The anatomy of a DQG certificate for triplet CH₃B with B–C at 3.1 Å, (6e, 7o)

The model geometry, chosen for the triplet, is Cs, with these bond lengths in Å: B–C 1.55; C–H1, C–H2 1.10; C–H3 1.11. Angles: H1–C–H2 110°, H1–C–H3 107°, H3–C–B 103°. From there B–C is set to 3.1 Å, the pieces moving rigidly. H is the Coulomb Hamiltonian of 6 electrons in the 7 natural orbitals of a ³A″ CASSCF/cc-pVDZ solution, with 4 inner orbitals (3 a′, 1 a″) kept full. This finite model is defined by its integrals in double precision, and its lower bounds say nothing about the continuum.

Orbitals (Cs labels; main atomic weights):
1 (a′): σ(C–H3); C 2p 44%, H3 1s 44%
2 (a′): B 2s
3 (a′): on C; C 2p 82%, C 2s 11%
4 (a″), 5 (a′), 6 (a′): B 2p
7 (a′): σ*(C–H3); H3 1s 53%, C 2p 32%

The determinant Φ with occupations |2211000⟩ and unpaired spins up lies at −64.0743 hartree. E is H's lowest triplet eigenvalue, in millihartree (mEh) from there, and −E will be called the correlation energy. Which spin and symmetry blocks of the D, Q and G conditions carry the lower bound, and which squares hold its slack?

Energy bounds are rounded outwards (lower ones down, upper ones up). The gaps and percentages that follow come from the printed numbers, except the channels' shares in Φ and Ψ, which are rounded to add up to 100%.

⟨H⟩ is linear in the one- and two-electron density matrices (the moments), so its minimum under conditions that every state obeys is a lower bound, here certified in interval arithmetic. The minimizing moments are called the optimum. With annihilators a, occupations n = a†a and their total N, ⟨B†B⟩ ≥ 0 for any linear combination B of monomials aa (D), a†a† (Q) or a†a (G). For aaa (T1) or a†aa (T2), the three-electron terms cancel in ⟨B†B + BB†⟩ ≥ 0. T2′ is ⟨B†B + CC†⟩ ≥ 0, where C is of type a†aa and B adds single annihilators to it. The moments are averaged over the triplet (Φ's and Ψ's below, too), and obey the sum rules ⟨S²⟩ = 2 and ⟨X(N − 6)⟩ = 0 for X = 1 or a†a. So the 6 electrons form 5 singlet and 10 triplet pairs, and the 8 holes 9 and 19. The singlet operators are P(p,q) = (a_p↑a_q↓ + a_q↑a_p↓)/√2, P(p,p) = a_p↑a_p↓ and C(p,q) = (a†_p↑a_q↑ + a†_p↓a_q↓)/√2, and the triplets are represented by R(p,q) = a_p↑a_q↑ and M(p,q) = a†_p↑a_q↓. Each condition thus splits into a singlet and a triplet channel, which are matrices with a row for each operator.

Full CI (294 ³A″ functions) gives a state Ψ with the leading weights |2211000⟩ 0.934, |2011200⟩ 0.026, |2011020⟩ 0.024, |0211002⟩ 0.0084, |2111010⟩ 0.0030, |2021010⟩ 0.0011 and occupations 1.980, 1.892, 1.000, 1.000, 0.055, 0.053, 0.020. Another triplet lies only about 16 mEh higher, so an optimum may resemble a mixture of states more than Ψ. Ψ proves E ≤ −51.83 and is numerically exact, so a lower bound's gap to that is its own slack. DQG gives E ≥ −68.48 in 0.1 s, a gap of 16.65 mEh, or 32% of the correlation energy.

The multipliers found write H − L = Σ w B†B, with L the bound and w ≥ 0 in mEh, up to the sum rules and the spin average. So in Φ the squares add up to −L = 68.48 mEh. These are the largest, with the leading terms of each normalized B (all such details are uncertified).
block | terms of B that annihilate Φ | its other terms | w | ⟨B†B⟩ in Φ | product
Q singlet A′ | 0.91 P†(2,2) + 0.31 P†(4,4) + … | 0.19 P†(6,6) + 0.18 P†(5,5) − 0.04 P†(3,6) + … | 195 | 0.070 | 13.7
D singlet A′ | 0.66 P(6,6) + 0.61 P(5,5) + 0.30 P(4,4) + … | 0.29 P(2,2) − 0.06 P(2,3) + … | 138 | 0.088 | 12.1
G singlet A′ | 0.96 C(2,5) + … | 0.22 C(5,2) − 0.04 C(5,3) + 0.04 C(3,3) + … | 195 | 0.050 | 9.75
G triplet A′ | 0.94 M(1,7) − 0.23 M(7,7) − 0.21 M(1,1) + … | −0.09 M(7,1) + 0.04 M(3,3) + 0.02 M(3,1) + 0.02 M(7,3) + … | 925 | 0.010 | 9.25
That is 65% of the sum.

In Ψ they add up to the gap, and the bound would be exact if every B annihilated Ψ. These are the largest there.
block | terms of B that annihilate Φ | its other terms | w | ⟨B†B⟩ in Ψ | product
G singlet A″ | 0.98 C(2,4) + … | 0.14 C(4,2) + … | 173 | 0.035 | 6.06
Q singlet A′ | 0.91 P†(2,2) + 0.31 P†(4,4) + … | 0.19 P†(6,6) + 0.18 P†(5,5) − 0.04 P†(3,6) + … | 195 | 0.0066 | 1.29
G triplet A′ | 0.95 M(2,2) − 0.17 M(6,6) + … | −0.06 M(4,4) + 0.04 M(3,2) − 0.03 M(3,3) + … | 217 | 0.0047 | 1.02
D singlet A′ | 0.66 P(6,6) + 0.61 P(5,5) + 0.30 P(4,4) + … | 0.29 P(2,2) − 0.06 P(2,3) + … | 138 | 0.0069 | 0.952
That is 56% of the sum.

Each channel's share of those two sums, over all its squares before rounding, and the bound without it:
channel | rows | in Φ | in Ψ | E ≥ without it | factor on the gap
D singlet | 28 | 19% | 19% | −106.6 | ×3.29
D triplet | 21 | < 1% | 3% | −68.75 | ×1.02
Q singlet | 28 | 21% | 11% | −79.0 | ×1.63
Q triplet | 21 | < 1% | < 1% | −68.48 | ×1.00
G singlet | 49 | 43% | 54% | −839 | ×47.3
G triplet | 49 | 17% | 13% | −93.2 | ×2.48

Without the G singlet, the optimum violates G, for example on orbitals 2 [B 2s], 3 [on C] and 6 [B 2p]. Take B₁ = a†₆↑a₃↑ and B₂ = a†₂↑a₃↑.
rounded mean of | Ψ | optimum
B₁†B₁ = n₃↑(1−n₆↑) = n₃↑ − n₃↑n₆↑ | 0.487 | 0.234
B₂†B₂ = (1−n₂↑)n₃↑ = n₃↑ − n₂↑n₃↑ | 0.028 | 0.065
B₁†B₂ = −n₃↑a†₂↑a₆↑ | −0.012 | −0.252
In the last column the cross term's size exceeds the Cauchy–Schwarz limit √(0.234×0.065) = 0.123. For B = B₁ + B₂, ⟨B†B⟩ = 0.234 + 0.065 − 2×0.252 = −0.205, against 0.491 in Ψ.

Without the D singlet, the optimum violates D, for example on orbital 5 [B 2p]. For B = a₅↓a₅↑, B†B = n₅↑n₅↓ has the mean 0.027 in Ψ, but −0.098 in that optimum.

Without the G triplet, the optimum violates G, for example on orbital 2 [B 2s]. For B = a†₂↑a₂↓, B†B = (1−n₂↑)n₂↓ = n₂↓ − n₂↑n₂↓ has the mean 0.002 in Ψ, but −0.205 in that optimum.

Without the Q singlet, the optimum violates Q, for example on orbitals 2 [B 2s] and 4 [B 2p]. Take B₁ = a†₄↑a†₄↓ and B₂ = a†₂↑a†₂↓.
rounded mean of | Ψ | optimum
B₁†B₁ = (1−n₄↑)(1−n₄↓) = 1 − n₄↑ − n₄↓ + n₄↑n₄↓ | 0.000 | 0.175
B₂†B₂ = (1−n₂↑)(1−n₂↓) = 1 − n₂↑ − n₂↓ + n₂↑n₂↓ | 0.052 | 0.078
B₁†B₂ = a₄↓a₄↑a†₂↑a†₂↓ = a†₂↑a†₂↓a₄↓a₄↑ | 0.000 | −0.150
In the last column the cross term's size exceeds the Cauchy–Schwarz limit √(0.175×0.078) = 0.117. For B = B₁ + B₂, ⟨B†B⟩ = 0.175 + 0.078 − 2×0.150 = −0.047, against 0.052 in Ψ.

Dropping a single symmetry block of G gives these lower bounds, and factors on the gap.
symmetry | rows | singlet | triplet
A′ | 37 | −839 (×47.3) | −93.2 (×2.48)
A″ | 12 | −85.7 (×2.03) | −68.48 (×1.00)

Adding three-index channels to DQG, one at a time:
added | rows | E ≥ | gap closed | seconds
T1 doublet | 112 | −62.27 | 37% | 0.3
T1 quartet | 35 | −68.45 | 0.2% | 0.2
T2′ doublet | 350 | −53.94 | 87% | 1.5
T2′ quartet | 147 | −66.83 | 9.9% | 0.3
all four | 644 | −53.90 | 88% | 2.0